Error bounds on the spin population of H in H₂S⁺

H₂S⁺ lies in the yz plane, with z pointing from S along the bisector of its two equal bonds. It has S–H = 1.37 Å and ∠HSH = 93°. Ĥ is the Coulomb Hamiltonian of 7 electrons (10 more are frozen) in 6 orbitals: 4a₁² 2b₂² 5a₁² 2b₁¹ of Hartree–Fock (ROHF) in cc-pVDZ, and the 2 virtual combinations closest to the STO-3G space. Its rounded integrals define a finite-basis problem, not the continuum one. Energies are in mEh, with totals counted from E(ROHF) = −398.351 Eh. The spin-averaged Fock levels are 4a₁ −1314 (77% on S), 2b₂ −910 (53% on S), 5a₁ −828 (81% on S), 2b₁ −544 (100% on S), 3b₂ 36 (53% on H) and 6a₁ 104 (58% on H). Percentages are uncertified weights of orbitals on sets of like atoms and, below, of vectors in excitations i → a of the ROHF determinant (only the largest are listed).

ψ is the lowest of 49 ²B₁ states (in C₂v), and A is the spin population of H, n↑ − n↓ on that atom for the largest S_z, averaged over the 2 such atoms. Operators are projected on these states. Atomic orbitals are the valence STO-3G functions, projected on the active orbitals and Löwdin-orthogonalized. Enclose ⟨A⟩ in ψ from the means E, a and standard deviations σ, Δ of Ĥ, A in trial states φ: Ritz vectors in the Hartree–Fock determinant's Krylov spaces. A sharp floor under the second level may be used. Bounds are rounded outwards. Widths are taken from the printed bounds; other table entries, intermediate steps and diagnostics use unrounded values.

As an exception, ratios quoted in the text come from the printed numbers. Bounds on sin θ and the margin after ± are rounded up, and the worst-case cos θ down.

The one-electron matrix of n↑ has the rounded eigenvalues 0 (×4), 0.5 (×2). Filling the unrounded ones from either end with 4 up spins and 3 down spins gives A₋ = −1 ≤ A ≤ A₊ = 1. The determinant's Δ² = 0.286² is 51% 2b₂ → 3b₂, 27% 4a₁ → 6a₁ and 22% 5a₁ → 6a₁, and its σ² = 219² is 22% 2b₂ 5a₁ → 3b₂ 6a₁, 20% 2b₂² → 3b₂² and 13% 4a₁ 2b₂ → 3b₂ 6a₁. The second ²B₁ level (66% 2b₂ → 3b₂), rounded down, is β = 446. A verified Cholesky factorization of Ĥ − β plus a rank-one term proves that only ψ lies below it (this step needs the whole matrix, and is not timed below).

Write ψ = φ cos θ + χ sin θ, with χ ⊥ φ. Any admixture of levels above β adds to the spread of φ's energy, so (Temple, Eckart) tan θ ≤ σ/(β − E), which for Krylov 2 is 67.72/(446 + 33.7): at worst, sin θ = 0.1398 and cos θ = 0.9901. If B ⪰ 0 has mean b in φ, Cauchy–Schwarz gives ⟨B⟩ ≥ ⟨ψ|B|φ⟩²/b ≥ (b cos θ − Δ sin θ)²/b for a positive bracket (Weinhold). Here a = −0.014 and Δ = 0.3061. For B = A + 1 the bracket is 0.986×0.9901 − 0.3061×0.1398 = 0.933, so ⟨A⟩ ≥ −1 + 0.933²/0.986 ≈ −0.12. For B = 1 − A the bracket is 1.014×0.9901 − 0.3061×0.1398 = 0.961, so ⟨A⟩ ≤ 1 − 0.961²/1.014 ≈ 0.09. Without Δ, the bound a ± (A₊ − A₋) sin θ = −0.014 ± 0.280 is 2.7 times as wide.

The same steps for each trial state, with the milliseconds taken to find it, give:
φ | dimension | ms | E | σ | a | Δ | sin θ ≤ | lower | upper
ROHF | 1 | <0.1 | 0.0 | 219 | 0.000 | 0.286 | 0.441 | −0.41 | 0.41
Krylov 2 | 2 | 0.2 | −33.7 | 67.7 | −0.014 | 0.306 | 0.140 | −0.12 | 0.09
Krylov 4 | 4 | 0.3 | −36.4 | 14.5 | −0.027 | 0.303 | 0.0301 | −0.046 | −0.007
Krylov 6 | 6 | 0.4 | −36.6 | 3.29 | −0.0355 | 0.298 | 0.00683 | −0.0397 | −0.0314
Krylov 8 | 8 | 0.5 | −36.6 | 0.572 | −0.0363 | 0.297 | 0.00119 | −0.0371 | −0.0356
Krylov 12 | 12 | 0.7 | −36.6 | 0.0171 | −0.036487 | 0.297 | 3.54×10⁻⁵ | −0.036508 | −0.036465

⟨A⟩ is negative, as Krylov 4 is the first to prove, which no single ROHF determinant can reproduce. The width at Krylov 12 is 0.12% of 0.0365, the distance from ROHF's 0 to the uncertified true −0.0365.

Diagonalization (uncertified) gives E₀ = −36.64 and ⟨A⟩ = −0.0364882, and locates the slack. For some of the trial states, the table compares the bound on sin θ that an exact E₀ would allow with the true value, and then shows what the error χ is made of and how much it changes ⟨A⟩:
φ | E − E₀ | Eckart's √((E − E₀)/(β − E₀)) | true sin θ | χ | unsigned cosine of χ and (A − a)φ | linear term, sin 2θ ⟨χ, Aφ⟩ | ⟨A⟩ − a
Krylov 2 | 3.0 | 0.079 | 0.054 | 54% singles | 0.67 | −0.022 | −0.022
Krylov 4 | 0.22 | 0.022 | 0.019 | 92% singles | 0.84 | −0.0096 | −0.0095
Krylov 6 | 0.0078 | 0.0041 | 0.0029 | 68% singles | 0.55 | −0.00094 | −0.00094
Krylov 8 | 0.00027 | 0.00076 | 0.00057 | 82% singles | 0.44 | −0.00015 | −0.00015

At Krylov 4, the bound on sin θ is 1.6 times the truth: it allows for an error only 483 above E₀, while the root-mean-square excitation is 770.

With Krylov 12's sin θ ≤ 3.54×10⁻⁵, other observables are bounded too:
observable | range | ROHF | a | Δ | lower | upper
valence population of S, the number of electrons in its atomic orbitals | [3, 7] | 5.2352 | 5.20752 | 0.864 | 5.20745 | 5.20759
occupation of 3b₂, the number of electrons in that orbital | [0, 2] | 0 | 0.030617 | 0.219 | 0.030601 | 0.030633

Varying S–H, with new orbitals, Krylov 12 gives:
S–H | β − E | σ | sin θ ≤ | range | a | Δ | lower | upper
1.20 Å | 621 | 0.00863 | 1.39×10⁻⁵ | [−1, 1] | −0.029173 | 0.295 | −0.029182 | −0.029164
1.37 Å | 483 | 0.0171 | 3.54×10⁻⁵ | [−1, 1] | −0.036487 | 0.297 | −0.036508 | −0.036465
1.60 Å | 335 | 0.0463 | 0.000139 | [−1, 1] | −0.05247 | 0.297 | −0.05256 | −0.05239
1.80 Å | 242 | 0.130 | 0.000538 | [−1, 1] | −0.07413 | 0.292 | −0.07445 | −0.07381
2.20 Å | 135 | 0.752 | 0.00558 | [−1, 1] | −0.1433 | 0.260 | −0.1463 | −0.1403

So ⟨A⟩ falls at each step from 1.20 Å to 2.20 Å.